Bounds from closed walks for the attractive Hubbard model on a chain with four-rings and three sites per cell at n = 1

Spin-½ electrons move on an infinite one-dimensional lattice with sites A, B and C in each cell. Each cell's bonds, with the far end's cell offset in brackets, are of three types:
  α: A–B, with t = 1
  β: B–C, with t = 1
  γ: A–B(1), B–A(1), with t = 2
Coordination numbers are 3 for A, 4 for B, and 1 for C.

  H = −Σ_bonds t T_ij + Σ_sites U d_i,

with T_ij = Σ_σ (c†_iσ c_jσ + h.c.), n_i = n_i↑ + n_i↓ and d_i = n_i↑ n_i↓. Here U = −1. There is n = 1 electron per site, and e is the ground-state energy per site. What do closed walks prove about e and ⟨d⟩?

Bounds are rounded outwards (lower ones down, upper ones up). Gaps come from the printed bounds, as does the percentage after “at least”, which is rounded down.

The Langer–Mattis bound. The lattice is bipartite, with A and C on one side and B on the other, so averaging over particle–hole conjugation makes every ⟨n_iσ⟩ = ½. Then b_iσ = (2n_i,−σ − 1)c_iσ has {b, b†} = 1 and ⟨{c, b†}⟩ = 0, so c and b obey Pauli's principle as two orbitals would. Since d = (c†b + b†c)/4 + n_σ/2, H is quadratic in them apart from U/4 per site, and a level ε of the hopping matrix gives the block [[ε, −0.125], [−0.125, 0]] for each spin. Filling the negative levels gives
  e ≥ −0.25 − avg √(ε² + 0.0625),
where avg is the mean over that matrix's spectrum. The Fermi sea in a staggered potential ±Δ, averaged over its sign, has ⟨d_i⟩ = ¼ + m_i², m_i being its staggered shift of ⟨n_i↑⟩. With |U|m² ≥ 2Δm − Δ²/|U|,
  e ≤ −0.25 + Δ² − avg √(ε² + Δ²).

At wave number k the levels solve ε³ − (10 + 8 cos k + 8 cos 2k)ε = 0. Let w count the walks of j steps to each site, weighted by the product of their t. Then Σw², averaged over the start, is M_2j = avg ε^2j.
  From A, by j:
    1: 2 on B(−1), B(1); 1 on B. Σw² = 9.
    2: 9 on A; 4 on A(−2), A(−1), A(1), A(2); 2 on C(−1), C(1); 1 on C. Σw² = 154.
    3: 32 on B(−1), B(1); 26 on B; 12 on B(−2), B(2); 8 on B(−3), B(3). Σw² = 3140.
    4: 154 on A; 108 on A(−1), A(1); 92 on A(−2), A(2); 32 on A(−3), C(−1), C(1), A(3); 26 on C; 16 on A(−4), A(4); 12 on C(−2), C(2); 8 on C(−3), C(3). Σw² = 69672.
    5: 632 on B(−1), B(1); 612 on B; 384 on B(−2), B(2); 256 on B(−3), B(3); 80 on B(−4), B(4); 32 on B(−5), B(5). Σw² = 1614224.
  From B, by j:
    1: 2 on A(−1), A(1); 1 on A, C. Σw² = 10.
    2: 10 on B; 4 on B(−2), B(−1), B(1), B(2). Σw² = 164.
    3: 32 on A(−1), A(1); 26 on A; 12 on A(−2), A(2); 10 on C; 8 on A(−3), A(3); 4 on C(−2), C(−1), C(1), C(2). Σw² = 3304.
    4: 164 on B; 112 on B(−1), B(1); 96 on B(−2), B(2); 32 on B(−3), B(3); 16 on B(−4), B(4). Σw² = 72976.
    5: 632 on A(−1), A(1); 612 on A; 384 on A(−2), A(2); 256 on A(−3), A(3); 164 on C; 112 on C(−1), C(1); 96 on C(−2), C(2); 80 on A(−4), A(4); 32 on A(−5), C(−3), C(3), A(5); 16 on C(−4), C(4). Σw² = 1687200.
  From C, by j:
    1: 1 on B. Σw² = 1.
    2: 2 on A(−1), A(1); 1 on A, C. Σw² = 10.
    3: 10 on B; 4 on B(−2), B(−1), B(1), B(2). Σw² = 164.
    4: 32 on A(−1), A(1); 26 on A; 12 on A(−2), A(2); 10 on C; 8 on A(−3), A(3); 4 on C(−2), C(−1), C(1), C(2). Σw² = 3304.
    5: 164 on B; 112 on B(−1), B(1); 96 on B(−2), B(2); 32 on B(−3), B(3); 16 on B(−4), B(4). Σw² = 72976.
    6: 632 on A(−1), A(1); 612 on A; 384 on A(−2), A(2); 256 on A(−3), A(3); 164 on C; 112 on C(−1), C(1); 96 on C(−2), C(2); 80 on A(−4), A(4); 32 on A(−5), C(−3), C(3), A(5); 16 on C(−4), C(4). Σw² = 1687200.
Carried on to j = 6, this gives M_2 = (9 + 10 + 1)/3 = 20/3, M_4 = (154 + 164 + 10)/3 = 328/3, M_6 = (3140 + 3304 + 164)/3 = 6608/3, M_8 = (69672 + 72976 + 3304)/3 = 145952/3, M_10 = 1124800 and M_12 ≈ 26673000. Numbers marked ≈ are rounded from exact fractions, which the later steps use.

In x = ε², the square root has negative even derivatives and positive odd ones. So Gauss's quadrature overestimates its mean, and Radau's, with an extra node at x = 0, underestimates it.
  One Gauss node, at M_2: e ≥ −0.25 − √(20/3 + 0.0625) ≥ −2.8441.
  One Radau node, at M_4/M_2 = 16.4 with weight M_2²/M_4 = 50/123, and Δ = 0.3: −0.25 + 0.09 − (73/123) × 0.3 − (50/123)√(16.4 + 0.09) gives e ≤ −1.9887.
More nodes are zeros of the orthogonal polynomials P_(j+1) = εP_j − a_j P_(j−1), with a_j = 20/3, 146/15, 2304/365, 6895/876, 71467/16548, ≈8.1970. An equation with ≈ has rounded coefficients, and the nodes solve the exact one. Each sum is of weight × square root, and its bound is certified from unrounded values.
  Gauss, to M_6: 73x² − 1658x + 3072 = 0 at 2.03521 and 20.67712; 0.75156 × 1.44835 + 0.24844 × 4.55408 ≈ 2.21994, so e ≥ −2.4700.
  Radau, to M_8, Δ = 0.25: 12x² − 367x + 2054 = 0 at 7.37533 and 23.20800; 0.44758 × 0.25000 + 0.38868 × 2.72724 + 0.16374 × 4.82395 ≈ 1.96179, so e ≤ −2.1492.
  Gauss, to M_10: 1379x³ − 48130x² + 371304x − 250624 = 0 at 0.74548, 10.15907 and 23.99755; 0.57297 × 0.89888 + 0.28963 × 3.19712 + 0.13740 × 4.90510 ≈ 2.11497, so e ≥ −2.3650.
  Radau, to M_12, Δ = 0.22: x³ − 43.099x² + 519.95x − 1584.8 ≈ 0 at 4.64134, 13.90928 and 24.54846; 0.39625 × 0.22000 + 0.32032 × 2.16558 + 0.16709 × 3.73600 + 0.11634 × 4.95952 ≈ 1.98209, so e ≤ −2.1836.
Walks of 16 steps give −2.3252 ≤ e ≤ −2.1991, and of 24 steps give −2.2880 ≤ e ≤ −2.2067, and of 32 steps give −2.2737 ≤ e ≤ −2.2080, in <0.1 s. By Radau's rule the lower formula is at most −2.2680.

Anderson's bound instead spreads one cell of H − μN over equivalent terms of an operator h on the sites A0 B0 A1 B1 C1 A2, numbered from 1, and takes its lowest level over all particle numbers. Sites are named by position, so B1 is site B of cell 1. The best weights, at μ = −0.5, round to
  h = −0.07 T_12 − 0.93 T_34 − T_45 − 1.95 T_14 − 0.05 T_23 − 2 T_46 − 0.02 d_1 − 0.06 d_3 − 0.92 d_6 + 0.13 d_2 − 1.13 d_4 − d_5 + 0.01 n_1 + 0.03 n_3 + 0.46 n_6 − 0.07 n_2 + 0.57 n_4 + 0.5 n_5.
With 0, 1, 2, … electrons the lowest levels are about 0.00, −2.71, −5.75, −5.835, −5.840, −5.838, −5.840, −5.838, −5.839, −5.836, −5.76, −2.72, 0.00. The proved minimum gives e ≥ [−5.8405 − 0.5 × 3]/3 ≥ −2.4469. A separate certificate, not shown, has less rounded coefficients, and its own minimum over all particle numbers gives −2.4464.
Below, U varies, and the best bounds' gap is relative to U/2 minus the upper bound.
U | Langer–Mattis | cluster | upper bound | gap
−0.25 | −2.0335 | −2.1911 | −1.9950 | 2.1%
−0.5 | −2.1088 | −2.2751 | −2.0653 | 2.4%
−1 | −2.2737 | −2.4464 | −2.2080 | 3.8%
−2 | −2.6294 | −2.7993 | −2.5036 | 8.4%
−4 | −3.3949 | −3.5379 | −3.1568 | 21%
The cluster is better in no row. At large |U| the two formulas tend to U/2 − (40/3)/|U| and U/2 − (20/3)/|U|.

At U = −1, a BCS state (on-site pair amplitudes up to 0.40) improves the upper bound to −2.2315, so at least 35% of the gap between the two 32-step bounds lies on the upper side. Thus −2.2737 ≤ e ≤ −2.2315. The lower bound comes from walks of 32 steps, by a separate certificate that is not shown. Since e is concave in U with slope ⟨d⟩, the chord to U = 0 gives ⟨d⟩ ≥ (−1.9662 + 2.2315)/1 ≥ 0.265, and that to U = −4 gives ⟨d⟩ ≤ (−2.2315 + 3.3949)/3 ≤ 0.388. The bound −1.9662 at U = 0 is from the same Gauss rule. Uncertified, the 32-step lower bound's slope is 0.342, and the best trial state has 0.310.